Weighted cluster bounds for the Hubbard model on the diamond lattice at n = 3/4

Spin-½ electrons move on an infinite three-dimensional lattice with sites A and B in each cell. Each cell's bonds, with the far end's cell offset in brackets, are A–B, B–A(1,0,0), B–A(0,1,0), B–A(0,0,1). Each site has four bonds.

  H = −Σ_bonds t T_ij + Σ_sites U d_i,

with T_ij = Σ_σ (c†_iσ c_jσ + h.c.), n_i = n_i↑ + n_i↓ and d_i = n_i↑ n_i↓. Here t = 1 and U = 3. There are n = 3/4 electrons per site, or 3/2 per cell, and e is the ground-state energy per site. How well do clusters of 2 to 8 sites, and stars, bound e from below?

Bounds are rounded outwards (lower ones down, upper ones up), and levels are rounded down unless marked “about”. Unless stated otherwise, gaps and percentages come from the printed numbers.

Single bonds. Sharing each site's terms equally among its bonds writes H as a sum of two-site operators h.
  4 per cell: h = −T_12 + 0.75(d_1 + d_2). Its covalent and even ionic singlets form [[0, −2], [−2, 0.75]]. With N = 0 to 4 electrons the lowest levels are 0, −1, 0.375 − 0.125√265 ≥ −1.6599, −0.25 and 1.5.
A bond holds N = 3/2 on average, and the cheapest mixture has N = 1 and 2, with weights 1/2 and 1/2, so e ≥ 2 × [1/2 × (−1) + 1/2 × (−1.6599)] = −2.6599.

Stars. Give each site its own terms, with μ = 0.5, and half of each of its bonds. Its neighbours then enter through a single orbital 2, with hopping ½√(Σt²).
  Σt² = 4 × 1², so h = −T_12 + 3 d_1 − 0.5 n_1, with lowest levels 0, −0.25 − 0.25√17 ≥ −1.2808, −2, 0.75 − 0.25√41 ≥ −0.8508 and 2 for N = 0 to 4.
So e ≥ [2 × (−2.0000) + 0.5 × 1.5]/2 = −1.6250.

Upper bounds come from trial states. Uncorrelated sites, filled at random so as to minimize just the on-site terms, have energy 0. A Hartree–Fock state with no appreciable local spins and about equal densities on all sites gives e ≤ −1.1955. Separate rods holding 3/4 of the bonds, in matrix-product states of bond dimension 50, give e ≤ −0.9813. A gap is the distance from a lower bound to −1.1955, relative to the energy 1.1955 gained over the uncorrelated sites.

Anderson's clusters. Averaging a ground state over the lattice's symmetries keeps its energy and gives equivalent terms equal means. All sites are equivalent. So if a cluster operator h has the same total coefficient, for each type of term, as one cell of H − μ Σ n_i, then 2e − 1.5μ = ⟨h⟩, which is at least the lowest level λ of h over all sectors of particle number and Sᶻ. Each bound has its own best μ, and a cluster's means refer to a mixture of the lowest states of h with the right density. The table gives the lower bound on e when each total is shared equally, and when the shares are optimized. Sites are named by position, so B100 is site B of cell (1,0,0).
row | sites | shape | bonds | largest sector | equal weights | optimized | gap | seconds
(a) | A000 B000 A001 | path | 2 | 9 | −2.4469 | −2.3752 | 99% | <0.1
(b) | A000 B000 A001 A010 | star | 3 | 36 | −1.9938 | −1.9020 | 59% | <0.1
(c) | A000 B000 A001 A010 A100 | star | 4 | 100 | −1.7439 | −1.6217 | 36% | 0.1
(d) | B000 A001 B001 A010 B010 A011 | 6-ring | 6 | 400 | −1.8446 | −1.8446 | 54% | 0.2
(e) | A000 B000 A001 B001 A010 A100 | tree | 5 | 400 | −1.9423 | −1.6207 | 36% | 0.7
(f) | A001 B001 B010 A011 B100 A101 A110 | 6-ring, one dangling site | 7 | 1225 | −1.9144 | −1.8298 | 53% | 1
(g) | A001 B001 A002 B010 A011 B011 A101 | tree | 6 | 1225 | −1.8740 | −1.6196 | 35% | 2
(h) | B000 A001 B001 A010 B010 B100 A101 A110 | 8-ring | 8 | 4900 | −2.0528 | −2.0528 | 72% | 2
(i) | A011 B011 A012 A021 B101 B110 A111 B111 | tree | 7 | 4900 | −1.7558 | −1.5829 | 32% | 4
With equal weights (d), (e), (f), (g), (h) and (i) each lose to some smaller cluster. Optimized, (c) with 5 sites beats every equal-weight row. At equal size, optimized (e) beats (d), (g) beats (f) and (i) beats (h) despite having fewer bonds.

Number the sites as listed, from 1. Row (a) has bonds 12 23. Its optimized weights, at μ = 0.24, round to
  h = −4(T_12 + T_23)/2 + 2.47(d_1 + d_3)/2 + 3.53 d_2 − 0.76(n_1 + n_3)/2 + 0.28 n_2.
With 0, 1, 2, … electrons the lowest levels are about 0.00, −2.90, −5.110, −5.110, −4.48, −0.48, 5.04. The proved minimum gives e ≥ [−5.1105 + 0.24 × 1.5]/2 ≥ −2.3753. A separate certificate, not shown, has less rounded coefficients, and its own minimum over all particle numbers gives −2.3752.

Row (c) has bonds 12 23 24 25. Its optimized weights, at μ = 0.37, round to
  h = −4(T_12 + T_23 + T_24 + T_25)/4 + 0.66(d_1 + d_3 + d_4 + d_5)/4 + 5.34 d_2 − 0.1(n_1 + n_3 + n_4 + n_5)/4 − 0.64 n_2.
The levels are about 0.00, −2.36, −3.796, −3.797, −3.798, −3.795, −3.67, −3.55, −3.42, −0.93, 4.52. The proved minimum gives e ≥ [−3.7985 + 0.37 × 1.5]/2 ≥ −1.6218. A separate certificate with less rounded coefficients gives −1.6217.

Row (e) has bonds 12 23 25 26 34. Its optimized weights, at μ = 0.36, round to
  h = −2.98(T_12 + T_25 + T_26)/3 − 1.01 T_23 − 0.01 T_34 + 0.58(d_1 + d_5 + d_6)/3 + 5.13 d_2 + 0.27 d_3 + 0.02 d_4 − 0.09(n_1 + n_5 + n_6)/3 − 0.58 n_2 − 0.05 n_3.
The levels are about 0.00, −2.32, −3.768, −3.781, −3.782, −3.782, −3.778, −3.755, −3.61, −3.46, −3.28, −0.76, 4.56. The proved minimum gives e ≥ [−3.7820 + 0.36 × 1.5]/2 = −1.6210. A separate certificate with less rounded coefficients gives −1.6207.

Row (i) has bonds 12 23 24 27 57 67 78. In its certificate, at μ = 0.22, h is the sum over rows of the coefficient times the average of the operators.
operators | equal share | mean at equal shares (uncertified) | optimized coefficient, rounded
T_ij, total −4:
  T_12, T_23, T_24, T_57, T_67, T_78 | 6/7 | 1.07 | −2.89
  T_27 | 1/7 | 0.57 | −1.11
d_i, total 6:
  d_1, d_3, d_4, d_5, d_6, d_8 | 3/4 | 0.04 | 0.83
  d_2, d_7 | 1/4 | 0.18 | 5.17
n_i, total −0.44:
  n_1, n_3, n_4, n_5, n_6, n_8 | 3/4 | 0.69 | −0.17
  n_2, n_7 | 1/4 | 0.92 | −0.27
The levels are about 0.00, −1.67, −2.82, −3.17, −3.490, −3.493, −3.496, −3.493, −3.491, −3.40, −3.30, −3.21, −3.12, −2.40, −1.54, 1.37, 5.12. The proved minimum gives e ≥ [−3.4958 + 0.22 × 1.5]/2 = −1.5829. Equal weights let ⟨T_12⟩ exceed ⟨T_27⟩ by 0.50, and the optimum brings both to about 0.92.

Reweighting (i) gains 0.1729, or 31% of its gap at equal weights. By the unrounded bounds of separate runs, reweighting only d_i gives 54% of that gain, only T_ij gives 27% and only n_i gives 22%. Reweighting all but d_i gives 52%, all but T_ij gives 55% and all but n_i gives 99%.

The gap 0.3874 of (i) splits among the terms of H by the difference of their uncertified means:
term | coefficient per site | mean in the bound | in the best trial state | part of the gap
T_ij | −2 | 0.9212 | 0.8087 | 0.225
d_i | 3 | 0.0865 | 0.1406 | 0.162

Result: −1.5829 ≤ e ≤ −1.1955, a gap of 32%. The lower bound comes from row (i), as worked above.